Testing whether energies add for a quartic single well

(a) A particle on the line has H = −d²/dx² + V with V = x⁴/2 + 9x (ħ²/2m = 1). E₀ is its lowest energy. Let e₁ and e₂ be the corresponding energies with V replaced by V₁ = x⁴/4 + 9x and by V₂ = x⁴/4. Prove or refute the claim E₀ ≥ e₁ + e₂.
(b) As in (a), with V = 2x⁴ + 9x, V₁ = x⁴ + 9x and V₂ = x⁴.
(c) As in (a), with V = 4x⁴ + 9x, V₁ = 2x⁴ + 9x and V₂ = 2x⁴.

Bounds are rounded outwards (lower ones down, upper ones up). Percentages and bounds on e₁ + e₂ come from the rounded numbers as printed.

(a) Adding the two Hamiltonians counts the kinetic energy twice, so the claim is not automatic. For real W(x), integrating ‖ψ′ + Wψ‖² by parts gives H = A†A + U, with A = d/dx + W and U = V + W′ − W². As A†A ≥ 0, H ≥ inf U, and a number lies under U if the difference can be written with no negative term.

For V₁. Take ψ = φ = e^(−5(x + 2)²/4), so that ψ′/φ = −5x/2 − 5. Averaging over the normalized φ², x is Gaussian with mean −2 and variance 1/5, so ⟨x⟩ = −2, ⟨x²⟩ = 21/5 and ⟨x⁴⟩ = 523/25. Then
  kinetic = ⟨25x²/4 + 25x + 25⟩ = 105/4 − 50 + 25 = 5/4
  potential = ⟨x⁴/4 + 9x⟩ = 523/100 − 18 = −1277/100
and e₁ ≤ 5/4 − 1277/100 = −288/25 = −11.52.

For V₂. Take ψ = φ = e^(−x²/2), so that ψ′/φ = −x. Averaging over the normalized φ², x is Gaussian with mean 0 and variance 1/2, so ⟨x²⟩ = 1/2 and ⟨x⁴⟩ = 3/4. Then
  kinetic = ⟨x²⟩ = 1/2
  potential = ⟨x⁴/4⟩ = 3/16
and e₂ ≤ 1/2 + 3/16 = 11/16 < 0.688.

For V. With W = ax², U = (1/2 − a²)x⁴ + (2a + 9)x, and inf U is largest near a = −0.212. For W = −x²/4,
  W′ = −x/2 and W² = x⁴/16
  U = 7x⁴/16 + 17x/2
  U + 54/5 = 7x⁴/16 + 17x/2 + 54/5 = (7/16)(x² − 17/6)² + (119/48)(x + 12/7)² + 43/20160 ≥ 0
so E₀ ≥ −54/5 = −10.8.

So e₁ + e₂ ≤ −10.832 < −10.800 ≤ E₀, and the claim is true here. Numerically (uncertified) e₁ ≈ −11.5346, e₂ ≈ 0.6680 and E₀ ≈ −8.3502, so the sum is off by 90% of the zero-point energy (2.79).

(b) For V₁. Take ψ = φ = e^(−3(x + 7/6)²/2), so that ψ′/φ = −3x − 7/2. Averaging over the normalized φ², x is Gaussian with mean −7/6 and variance 1/6, so ⟨x⟩ = −7/6, ⟨x²⟩ = 55/36 and ⟨x⁴⟩ = 4273/1296. Then
  kinetic = ⟨9x² + 21x + 49/4⟩ = 55/4 − 49/2 + 49/4 = 3/2
  potential = ⟨x⁴ + 9x⟩ = 4273/1296 − 21/2 = −9335/1296
and e₁ ≤ 3/2 − 9335/1296 = −7391/1296 < −5.70.

For V₂. Take ψ = φ = e^(−3x²/4), so that ψ′/φ = −3x/2. Averaging over the normalized φ², x is Gaussian with mean 0 and variance 1/3, so ⟨x²⟩ = 1/3 and ⟨x⁴⟩ = 1/3. Then
  kinetic = ⟨9x²/4⟩ = 3/4
  potential = ⟨x⁴⟩ = 1/3
and e₂ ≤ 3/4 + 1/3 = 13/12 < 1.09.

For V. With W = bx² + a, U = (2 − b²)x⁴ − 2abx² + (2b + 9)x − a², and inf U is largest near a = 1.19 and b = −1.41. For W = 6/5 − 7x²/5,
  W′ = −14x/5 and W² = 49x⁴/25 − 84x²/25 + 36/25
  U = x⁴/25 + 84x²/25 + 31x/5 − 36/25
  U + 13/3 = x⁴/25 + 84x²/25 + 31x/5 + 217/75 = (93/28)(x + 14/15)² + x⁴/25 + 27x²/700 ≥ 0
so E₀ ≥ −13/3 > −4.34.

So e₁ + e₂ ≤ −4.61 < −4.34 ≤ E₀, and the claim is true here. Numerically (uncertified) e₁ ≈ −5.739, e₂ ≈ 1.060 and E₀ ≈ −3.578, so the sum is off by 32% of the zero-point energy (3.44).

(c) For V₁. Take ψ = (1 + x/4)φ with φ = e^(−13(x + 1)²/8), so that ψ′/φ = −13x²/16 − 65x/16 − 3. Averaging over the normalized φ², x is Gaussian with mean −1 and variance 2/13, so ⟨x⟩ = −1, ⟨x²⟩ = 15/13, ⟨x³⟩ = −19/13, ⟨x⁴⟩ = 337/169, ⟨x⁵⟩ = −489/169 and ⟨x⁶⟩ = 9727/2197. Then
  norm = ⟨x²/16 + x/2 + 1⟩ = 15/208 − 1/2 + 1 = 119/208
  kinetic = ⟨169x⁴/256 + 845x³/128 + 5473x²/256 + 195x/8 + 9⟩ = 337/256 − 1235/128 + 6315/256 − 195/8 + 9 = 123/128
  potential = ⟨x⁶/8 + x⁵ + 2x⁴ + 9x³/16 + 9x²/2 + 9x⟩ = 9727/17576 − 489/169 + 674/169 − 171/208 + 135/26 − 9 = −104813/35152
and e₁ ≤ (123/128 − 104813/35152)/(119/208) < −3.53.

For V₂. Take ψ = φ = e^(−x²), so that ψ′/φ = −2x. Averaging over the normalized φ², x is Gaussian with mean 0 and variance 1/4, so ⟨x²⟩ = 1/4 and ⟨x⁴⟩ = 3/16. Then
  kinetic = ⟨4x²⟩ = 1
  potential = ⟨2x⁴⟩ = 3/8
and e₂ ≤ 1 + 3/8 = 11/8 < 1.38.

For V. With W = kx² + bx + a, U = (4 − k²)x⁴ − 2bkx³ − (2ak + b²)x² + (−2ab + 2k + 9)x + b − a², and inf U is largest near a = 1.76, b = 1.36 and k = −1.54. For W = −5x²/3 + 7x/6 + 5/3,
  W′ = 7/6 − 10x/3 and W² = 25x⁴/9 − 35x³/9 − 151x²/36 + 35x/9 + 25/9
  U = 11x⁴/9 + 35x³/9 + 151x²/36 + 16x/9 − 29/18
  U + 1459/768 = (x + 5/4)²[(11/9)(x + 15/44)² + 49/1320] + (1/45)(x + 5/8)² ≥ 0
so E₀ ≥ −1459/768 > −1.90.

So e₁ + e₂ ≤ −2.15 < −1.90 ≤ E₀, and the claim is true here. Numerically (uncertified) e₁ ≈ −3.578, e₂ ≈ 1.336 and E₀ ≈ −1.773, so the sum is off by 12% of the zero-point energy (3.80).